Free energy of the three-state Potts antiferromagnet on the simple cubic lattice

The infinite simple cubic lattice has a site at each integer (x,y,z). Bonds join sites that differ by (1,0,0), (0,1,0) or (0,0,1). Each site has one of the colours a, b, c, and δᵢⱼ is 1 for equal colours and 0 otherwise. The Boltzmann weight has a factor (3/4)^δᵢⱼ for each bond. Z sums these weights on a box of N sites with free boundaries. Bound p = lim (ln Z)/N, which is −βf per site.

Bounds are rounded outwards (lower ones down, upper ones up). Gaps and percentages come from the printed numbers, unless stated otherwise.

The best product state found is uniform. By Gibbs–Bogoliubov, p is at least any state's entropy plus its mean log weight, here ln 3 + ln(3/4), so p ≥ 0.8109.

Order the sites by z, then y, then x, and write the weight as a product of one factor W per site, which depends on that site and on a few earlier ones, its shield. Summing over the last site turns its W into a number R(shield), and so on backwards, so each site multiplies Z by between min R and max R. Moving a positive factor from some sites in one W to their translates in another leaves p unchanged, and can make R more even. Site 0 is the origin, and its shield is the first k of 1, 2, … = (−1,0,0), (0,−1,0), (0,0,−1), (1,−1,0), (0,1,−1), (1,0,−1), (1,1,−1), (2,−1,0), (0,2,−1), (−1,1,−1). Shield states are listed up to permuting the colours.

With nothing moved, only the sites that interact with site 0 matter.
W = (3/4)^(δ₀₁ + δ₀₂ + δ₀₃), so R(aaa) = 27/64 + 2 = 155/64, R(aab) = R(aba) = R(abb) = 9/16 + 3/4 + 1 = 37/16, R(abc) = 3×3/4 = 9/4.
Hence 9/4 ≤ e^p ≤ 155/64, and 0.810 ≤ p ≤ 0.885.

At k = 4, move factors from 1,2 to 0,4.
W = (3/4)^(δ₀₁ + δ₀₂ + δ₀₃) · (23/22)^(δ₀₄ − δ₁₂), so R(aaaa) = 2.335, R(aaab) = 0.4035 + 1 + 0.9565 = 2.360, R(aaba) = 0.5625 + 0.7174 + 0.9565 ≈ 2.236, R(aabb) = 2.245, R(aabc) = 2.255, R(abaa) = R(abbb) = 2.338, R(abab) = R(abba) = 2.347, R(abac) = R(abbc) = 2.358, R(abca) = R(abcb) = R(abcc) = 2.284.
Hence, rounding outwards, 2.236 ≤ e^p ≤ 2.361, and 0.804 ≤ p ≤ 0.860.

At k = 5, move factors from 1,2 to 0,4 and 2,3 to 0,5.
W = (3/4)^(δ₀₁ + δ₀₂ + δ₀₃) · (42/41)^(δ₀₄ + δ₀₅ − δ₁₂ − δ₂₃). The 41 sums run from R(aabaa) = 0.5762 + 0.7321 + 0.9762 ≈ 2.285 to R(abacc) = 0.563 + 0.750 + 1.049 = 2.362.
Hence, rounding outwards, 2.284 ≤ e^p ≤ 2.362, and 0.825 ≤ p ≤ 0.860.

Next, arbitrary moved factors are optimized for each side separately, the lower one by a local search. The upper bound is then the Markov entropy decomposition, which replaces the entropy per site by that of a site given its shield. Gaps are relative to Δ = p − 0.8109, the gain over uniformly random states, which is 0.0270 at the midpoint of the best bounds.
k | shield states | p ≥ | p ≤ | gap/Δ | time
3 | 5 | 0.810 | 0.885 | 278% | 0.05 s
4 | 14 | 0.819 | 0.858 | 144% | 0.05 s
5 | 41 | 0.827 | 0.857 | 111% | 0.07 s
6 | 122 | 0.8336 | 0.8425 | 33% | 0.08 s
7 | 365 | 0.8336 | 0.8416 | 30% | 0.2 s
8 | 1,094 | 0.8336 | 0.8410 | 27% | 0.4 s
9 | 3,281 | 0.8350 | 0.8404 | 20% | 1 s
10 | 9,842 | 0.8360 | 0.8398 | 14% | 6 s

Adding (1,0,−1) at k = 6 divides the gap by 3.4, while adding (2,−1,0) at k = 8 removes 7.5% of it. The table's lower bounds first beat the product state's at k = 4. The Bethe approximation, 0.8376, is not excluded by the bounds. At k = 7, the upper bound is 0.885 with nothing moved, no better with one-site factors, 0.8426 with pairs and 0.8416 with triples, as with all factors. Leaving one site that doesn't interact with site 0 out of the k = 7 shield raises the unrounded upper bound by these shares of Δ: (1,−1,0) 51%, (0,1,−1) 53%, (1,0,−1) 53%, (1,1,−1) 3.1%.

The local distribution that attains the k = 10 upper bound has, uncertified, ⟨δᵢⱼ⟩ = 0.264, against 0.333 in the product state. With the weight (3/4)^(δᵢⱼ) changed to w^(δᵢⱼ), w = 15/22 gives p ≤ 0.7683 and w = 33/40 gives p ≤ 0.9189. As p is convex in ln w, with slope 3⟨δᵢⱼ⟩, chords to p ≥ 0.8360 prove 0.236 ≤ ⟨δᵢⱼ⟩ ≤ 0.290, averaged over bonds. For the entropy s = p − 3⟨δᵢⱼ⟩ ln(3/4) that means 1.039 ≤ s ≤ 1.091, out of ln 3 = 1.099.